Moment hierarchy for a compass-type model on a 1/8-depleted body-centred cubic lattice, K = −1

Spins 1/2 with Pauli matrices σ = (X, Y, Z) sit on an infinite body-centred cubic lattice with 1/8 of its sites removed. Its 3D cell has seven sites (A1 to A3, B1 to B4), and B4(1,1,1) is B4 shifted by (1,1,1) cells. Each cell's 24 bonds are equivalent, with K = −1: x-bonds A1–B1, A1–B2, A1–B3, A1–B4(1,1,1), A2–B1, A2–B2, A2–B3(−1,−1,0), A2–B4(0,0,1); y-bonds A1–B1(0,1,0), A1–B2(1,0,0), A1–B3(0,0,1), A1–B4, A3–B1(0,1,0), A3–B2(0,0,−1), A3–B3(−1,0,0), A3–B4; z-bonds A2–B1(−1,0,0), A2–B2(0,−1,0), A2–B3(0,0,1), A2–B4, A3–B1(−1,0,−1), A3–B2, A3–B3, A3–B4(0,1,0).
H = Σ K σᵞᵢσᵞⱼ counts each bond once. Here γ is the bond's own axis. Bound the ground-state energy per site, e.

Bounds are rounded outwards (lower ones down, upper ones up). Gaps and percentages come from the printed numbers.

Let k be the mean of ⟨σᵞσᵞ⟩ over the bonds. Then e = −(24/7)k. A symmetry that permutes the bonds' axes permutes X, Y and Z with them, by a rotation that includes time reversal if the permutation is odd. Squares give a first bound. Products are symmetrized, so that anticommuting strings cancel, and a string outside H is bounded by ±1.
Call B1 site 0 and A1, A2, A1(0,−1,0), A3(0,−1,0), A2(1,0,0), A3(1,0,1) sites 1 to 6, with T₁ = X₀X₁+X₀X₂+Y₀Y₃+Y₀Y₄+Z₀Z₅+Z₀Z₆. For V = −3.5 + T₁,
  0 ≤ V² = 12.25 − 7T₁ + T₁².
On average T₁ = 6k and T₁² ≤ 12, so −42k ≥ −24.25.
Multiplying by 4/49 gives e ≥ −1.9796.

Any state bounds e from above. These repeat a unit along the given cell vectors, perhaps with commuting or disjoint gates on top, so that interval arithmetic can evaluate them on the infinite lattice.
optimized unit | repeated by | e ≤
seven unentangled spins | (1,0,0) (0,1,0) (0,0,1) | −1.3997
seven spins with 24 commuting gates exp(−iθSᶻSᶻ), one a bond, in local axes | (1,0,0) (0,1,0) (0,0,1) | −1.5125
one 14-site cluster | (1,1,0) (1,0,1) (0,1,1) | −1.4642
one 14-site cluster joined by two 4-site and two 3-site gates | (1,1,0) (1,0,1) (0,1,1) | −1.5054

The matrix ⟨P†Q⟩ over any list of operators is positive semidefinite in every state. A ground state averaged over symmetries keeps its energy, so entries can be equated under translations and 24 point operations, and many vanish or coincide by spin symmetries and time reversal. Optimizing over the remaining entries, or moments, is a semidefinite program, whose dual certificate is verified in interval arithmetic. Lists are centred on A1 and B1, with 1 included, and reach is the sum of an operator's sites' distances from the centre, in bonds. For example, with A1, B1, B4, B2 as sites 0 to 3, the matrix's real part includes
P \ Q | X₀ | X₁ | X₃ | iZ₀Y₂
X₀ | 1 | k | k | k
X₁ | k | 1 | ⟨X₁X₃⟩ | 0
X₃ | k | ⟨X₁X₃⟩ | 1 | 0
iZ₀Y₂ | k | 0 | 0 | 1

rung | operators added (how many at each centre) | moments | e ≥ | relative gap to −1.5125 | seconds
1 | X, Y, Z to reach 1 (27+21); H's own bond strings to reach 1 (8+6) | 6 | −1.9795 | 31% | <0.1
2 | X, Y, Z to reach 3 (255+219); H's own bond strings to reach 3 (48+48) | 185 | −1.9795 | 31% | 0.1
3 | other Pauli strings on bonds to reach 3 (384+384) | 355 | −1.7404 | 15% | 0.2
4 | products of spins two steps apart to reach 2 (432+351) | 1074 | −1.7059 | 13% | 0.6
5 | three-spin products to reach 2 (756+405) | 1360 | −1.6898 | 12% | 1
6 | H's own bond strings to reach 5 (168+150); other Pauli strings on bonds to reach 5 (1344+1200); three-spin products to reach 3 (1836+1539) | 4244 | −1.6541 | 9.4% | 23
Three-spin products live on connected triples.

Starting from rung 5's −1.6898, each group of operators is either dropped or extended by one shell, and the extensions' gains were used to choose rung 6:
operators | e ≥ if dropped | next reach (how many) | moments | e ≥ if extended
X, Y, Z | −1.7099 | 4 (477+513) | 2588 | −1.6875
H's own bond strings | −1.6955 | 5 (168+150) | 2096 | −1.6825
other Pauli strings on bonds | −1.7115 | 5 (1344+1200) | 2829 | −1.6783
products of spins two steps apart | −1.7031 | not run | – | –
three-spin products | −1.7059 | 3 (1836+1539) | 2039 | −1.6657
Dropping other Pauli strings on bonds costs most, 0.0217 or 12% of that rung's gap. Of the extensions that were run, that of three-spin products gains most, 0.0241 or 14% of that rung's gap.

Rung 6 raises the −1.9796 worked out above to −1.6541, with a separate certificate that isn't printed. So −1.6541 ≤ e ≤ −1.5125, which is 0.1128 to 0.2544 below the unentangled state's −1.3997. Diagonalizing 14 sites with periods (1,1,0) (1,0,1) (0,1,1) gives an uncertified −1.5989.